Free energy of the Ising ferromagnet on the close-packed triangular bilayer with two types of bond

The infinite close-packed triangular bilayer has sites A and B in each cell (x,y). With a bare letter meaning cell 0, the bonds of type 1 are the translates of A–A(1,0), A–A(0,1), A–A(1,−1), A–B, A–B(−1,0), B–B(1,0), B–B(0,1) and B–B(1,−1); those of type 2 are the translates of A–B(0,−1). Each site has a spin + or −, and δᵢⱼ is 1 for equal spins and 0 otherwise. The Boltzmann weight has a factor (4/3)^δᵢⱼ for each bond of type 1 and 3^δᵢⱼ for each bond of type 2. Up to a shift of the energy's zero, that is H = −ΣJσᵢσⱼ with βJ₁ = 0.144 and βJ₂ = 0.549. Z sums these weights on a box of N sites with free boundaries. Bound p = lim (ln Z)/N, which is −βf per site.

Bounds are rounded outwards (lower ones down, upper ones up). Gaps and percentages come from the printed numbers.

Give the states +, − independent probabilities (20/21, 1/21) on every site. By Gibbs–Bogoliubov, p is at least any state's entropy plus its mean log weight, here 0.19144 + 3.63719 ln(4/3) + 0.45465 ln 3, so p ≥ 1.7372.

Order the sites by y, then x, then letter, and write the weight as a product of one factor W per site, which depends on that site and on a few earlier ones, its shield. Summing over the last site turns its W into a number R(shield), and so on backwards, so each site multiplies Z by between min R and max R. Moving a positive factor from some sites in one W to their translates in another leaves p unchanged, and can make R more even. Each site is numbered 0, and its shield 1, 2, … is the first k of its list, but always includes those before the semicolon, with which it interacts.
A: B(−1,0), A(−1,0), A(1,−1), B(0,−1), A(0,−1); B(1,−1), A(2,−1), B(2,−1), B(−2,0), A(3,−1), A(−2,0), B(3,−1)
B: A, B(−1,0), B(1,−1), B(0,−1); B(2,−1), A(2,−1), A(1,−1), A(−1,0), B(−2,0), A(3,−1), B(3,−1), A(−2,0)
Shield states are listed up to reversing all spins.

With nothing moved, only the sites that interact with site 0 matter.
A: W = (4/3)^(δ₀₁ + δ₀₂ + δ₀₃ + δ₀₅) · 3^δ₀₄, so R(+++++) = 256/27 + 1 = 283/27, R(++++−) = R(++−++) = R(+−+++) = R(+−−−−) = 64/9 + 4/3 = 76/9, R(+++−+) = 256/81 + 3 = 499/81, R(+++−−) = R(++−−+) = R(+−+−+) = R(+−−+−) = 64/27 + 4 = 172/27, and otherwise R = 64/9.
B: W = (4/3)^(δ₀₁ + δ₀₂ + δ₀₃ + δ₀₄), so R(++++) = 256/81 + 1 = 337/81, R(++−−) = R(+−+−) = R(+−−+) = 2×16/9 = 32/9, and otherwise R = 100/27.
Hence 499/81 × 32/9 ≤ e^(2p) ≤ 283/27 × 337/81, and 1.543 ≤ p ≤ 1.888.

At k = 4, move factors from 3,4 of A to 0,1 of A; 1,4 of A to 0,3 of B; 4,5 of A to 0,1 of B; 1,4 of B to 0,4 of A and 3,4 of B to 0,2 of B.
A: W = (4/3)^(δ₀₁ + δ₀₂ + δ₀₃ + δ₀₅) · 3^δ₀₄ · (6/5)^(δ₀₁ − δ₃₄ − δ₄₅) · (10/13)^δ₁₄ · (11/10)^δ₀₄, so R(+++++) = 7.220, R(++++−) = R(++−++) = 6.872, R(+++−+) = 7.093, R(+++−−) = R(++−−+) = 6.037, R(++−+−) = 6.783, R(++−−−) = 1.4815 + 4.0741 ≈ 5.556, R(+−+++) = 5.726, R(+−++−) = R(+−−++) = 5.652, R(+−+−+) = 2.844 + 4.400 = 7.244, R(+−+−−) = R(+−−−+) = 6.667, R(+−−+−) = 5.885, R(+−−−−) = 6.543.
B: W = (4/3)^(δ₀₁ + δ₀₂ + δ₀₃ + δ₀₄) · (13/10)^δ₀₃ · (6/5)^δ₀₁ · (10/11)^δ₁₄ · (12/11)^(δ₀₂ − δ₃₄), so R(++++) = 5.315, R(+++−) = 4.034 + 1.333 = 5.367, R(++−+) = 4.397, R(++−−) = 4.252, R(+−++) = 4.294, R(+−+−) = 4.713, R(+−−+) = 1.939 + 2.292 = 4.231, R(+−−−) = 4.548.
Hence, rounding outwards, 5.555 × 4.231 ≤ e^(2p) ≤ 7.245 × 5.368, and 1.578 ≤ p ≤ 1.831.

Next, arbitrary moved factors are optimized for each side separately, the lower one by a local search, which tries breaking the symmetry only up to k = 11. The upper bound is then the Markov entropy decomposition, which replaces the entropy per site by that of a site given its shield. Gaps are relative to Δ = p − 1.5432, the gain over uniformly random states, which is 0.207 at the midpoint of the best bounds.
k | shield states | p ≥ | p ≤ | gap/Δ | time
4 | 24 | 1.744 | 1.798 | 26% | 0.2 s
5 | 32 | 1.744 | 1.791 | 23% | 0.2 s
6 | 64 | 1.745 | 1.770 | 12% | 0.3 s
7 | 128 | 1.746 | 1.765 | 9.2% | 0.3 s
8 | 256 | 1.746 | 1.762 | 7.7% | 0.5 s
9 | 512 | 1.746 | 1.760 | 6.8% | 1 s
10 | 1,024 | 1.746 | 1.760 | 6.8% | 6 s
11 | 2,048 | 1.7466 | 1.7540 | 3.6% | 18 s
12 | 4,096 | 1.7466 | 1.7534 | 3.3% | 29 s

Adding B(1,−1) for A and A(2,−1) for B at k = 6 divides the gap by 1.9, while adding A(3,−1) for A and A(3,−1) for B at k = 10 doesn't change it to the digits shown. The table's best lower bound uses factors that break the symmetry as the product state does. The symmetric ones found give only 1.707. The Bethe approximation, 1.7441, lies 1.2% of Δ below the best lower bound. At k = 9, the upper bound is 1.888 with nothing moved, no better with one-site factors, 1.764 with pairs, no better with triples and 1.760 with four-site factors, as with all factors.

The local distribution that attains the k = 12 upper bound has, uncertified, ⟨δᵢⱼ⟩ = 0.845 on type 1 and ⟨δᵢⱼ⟩ = 0.893 on type 2, against 0.909 and 0.909 in the product state. With the weight 3^(δᵢⱼ) changed to w^(δᵢⱼ), w = 9/4 gives p ≤ 1.6281 and w = 4 gives p ≤ 1.8843. As p is convex in ln w, with slope (1/2)⟨δᵢⱼ⟩ on type 2, chords to p ≥ 1.7466 prove 0.82 ≤ ⟨δᵢⱼ⟩ ≤ 0.96, averaged over bonds of type 2.